Necessary and sufficient conditions for the well e^(−r) + 4e^(−3r/2) to bind

In the continuum in three dimensions, H = −∇² − g v(r) (ħ = 1, mass ½), with v(r) = e^(−r) + 4e^(−3r/2). For angular momenta ℓ = 0, 1, 4, 5, 6, 7 and 10, bound the coupling at which the first bound state appears.

Bounds and their coefficients are rounded outwards (lower bounds down, sufficient couplings up). The table of lower bounds and the errors come from the printed numbers.

With t = ln r and λ = ℓ + ½, a sector binds exactly when some w(t), which stands for √r times the radial function, has ∫(w′² + λ²w²) dt < g∫q w² dt, where q = r²v. Hölder's inequality and the sharp Sobolev inequality on the line then require g^p I(p) ≥ C(2λ)^(2p−1), with I(p) = ∫q^p dt and C = p^p Γ(p)²/((p − 1)^(p−1) Γ(2p)) (Glaser–Martin–Grosse–Thirring). p = 1 is Bargmann's condition.

I(1) = ∫ [r e^(−r) + 4r e^(−3r/2)] dr = 1 + 16/9 = 25/9 ≈ 2.77778, so g ≥ 18λ/25
I(5/4) = ∫ r^(3/2) (e^(−r) + 4e^(−3r/2))^(5/4) dr ≈ 2.70380, so g ≥ 1.1635λ^(6/5)
I(3/2) = ∫ r²(e^(−r) + 4e^(−3r/2))^(3/2) dr ≈ 2.69334, so g ≥ 1.3192λ^(4/3)
I(2) = ∫ [r³e^(−2r) + 8r³e^(−5r/2) + 16r³e^(−3r)] dr = 3/8 + 768/625 + 32/27 = 376513/135000 ≈ 2.78899, so g ≥ 1.3828λ^(3/2)
I(3) = ∫ [r⁵e^(−3r) + 12r⁵e^(−7r/2) + 48r⁵e^(−4r) + 64r⁵e^(−9r/2)] dr = 40/243 + 92160/117649 + 45/32 + 163840/177147 ≈ 3.27909, so g ≥ 1.2997λ^(5/3)
I(4) = ∫ [r⁷e^(−4r) + 16r⁷e^(−9r/2) + 96r⁷e^(−5r) + 256r⁷e^(−11r/2) + 256r⁷e^(−6r)] dr ≈ 4.10416, so g ≥ 1.2055λ^(7/4)
I(6) = ∫ [r¹¹e^(−6r) + 24r¹¹e^(−13r/2) + 240r¹¹e^(−7r) + 1280r¹¹e^(−15r/2) + 3840r¹¹e^(−8r) + 6144r¹¹e^(−17r/2) + 4096r¹¹e^(−9r)] dr ≈ 7.02548, so g ≥ 1.0780λ^(11/6)
p → ∞ is Hardy's bound. q peaks at r ≈ 1.51, where dq/dr = (2r − r²)e^(−r) + (8r − 6r²)e^(−3r/2) vanishes, and q ≤ 1.4507 gives g ≥ 0.68932λ².

The resulting lower bounds on g are:
ℓ | p = 1 | 5/4 | 3/2 | 2 | 3 | 4 | 6 | ∞
0 | 0.360 | 0.506 | 0.5235 | 0.488 | 0.409 | 0.358 | 0.302 | 0.172
1 | 1.08 | 1.89 | 2.26 | 2.540 | 2.554 | 2.45 | 2.26 | 1.55
4 | 3.24 | 7.07 | 9.80 | 13.2 | 15.9 | 16.76 | 16.989 | 13.9
5 | 3.96 | 8.99 | 12.8 | 17.8 | 22.2 | 23.81 | 24.544 | 20.8
6 | 4.68 | 10.9 | 16.0 | 22.9 | 29.4 | 31.8 | 33.33 | 29.1
7 | 5.40 | 13.0 | 19.3 | 28.4 | 37.3 | 40.9 | 43.34 | 38.7
10 | 7.56 | 19.5 | 30.3 | 47.0 | 65.4 | 73.8 | 80.3 | 75.9

As v never rises, the s wave also needs √g ∫√v dr ≥ π/2 (Calogero–Cohn), and ∫√v dr ≈ 3.39345 gives g ≥ 0.214. Martin's s-wave condition is g² ∫v dr ∫r²v dr ≥ 1. Here ∫v dr = 1 + 8/3 = 11/3 ≈ 3.66667 and ∫r²v dr = 2 + 64/27 = 118/27 ≈ 4.37037, so g ≥ 0.249.

Any trial w gives a sufficient coupling, the left side's integral over the right's. Calogero's has a kink at r = R, and the Sobolev optimizers are smooth.
ℓ = 0: √min(r/R, R/r) with R = 1.4 gives 1/1.6335, or 0.613. √sech(ln(r/1.3)) gives (3π/8)/2.23767, or 0.52649.
ℓ = 1: min(r/R, R/r)^(3/2) with R = 1.4 gives 3/0.83377, or 3.60. sech²(3 ln(r/1.4)/4) gives (24/5)/1.83389, or 2.618.
ℓ = 4: min(r/R, R/r)^(9/2) with R = 1.5 gives 9/0.31538, or 28.6. sech⁵(9 ln(r/1.4)/10) gives (1536/77)/1.17047, or 17.043.
ℓ = 5: min(r/R, R/r)^(11/2) with R = 1.5 gives 11/0.25985, or 42.4. sech⁵(11 ln(r/1.5)/10) gives (512/21)/0.990744, or 24.609.
ℓ = 6: min(r/R, R/r)^(13/2) with R = 1.5 gives 13/0.22079, or 58.9. sech⁸(13 ln(r/1.5)/16) gives (32768/935)/1.04255, or 33.616.
ℓ = 7: min(r/R, R/r)^(15/2) with R = 1.5 gives 15/0.19185, or 78.2. sech⁸(15 ln(r/1.5)/16) gives (98304/2431)/0.921881, or 43.865.
ℓ = 10: min(r/R, R/r)^(21/2) with R = 1.5 gives 21/0.13758, or 152.7. sech⁸(21 ln(r/1.5)/16) gives (688128/12155)/0.679432, or 83.33.

A validated node count gives the true thresholds, and relative errors are measured from the middle of its interval. The table has them for the better upper bound and for the best finite p above. Its last columns share out the latter's loss, unless that is negligible, between the two inequalities, in the true state (uncertified).
ℓ | between | upper bound's error | p | its error | Hölder's share | Sobolev's
0 | 0.525999 and 0.526000 | 0.093% | 3/2 | 0.48% | 85% | 15%
1 | 2.5906 and 2.5907 | 1.1% | 3 | 1.4% | 62% | 38%
4 | 17.0142 and 17.0143 | 0.17% | 6 | 0.15% | 61% | 39%
5 | 24.5760 and 24.5761 | 0.13% | 6 | 0.13% | 62% | 38%
6 | 33.5161 and 33.5162 | 0.30% | 6 | 0.56% | 55% | 45%
7 | 43.8344 and 43.8345 | 0.070% | 6 | 1.1% | 53% | 47%
10 | 83.060 and 83.061 | 0.32% | 6 | 3.3% | 53% | 47%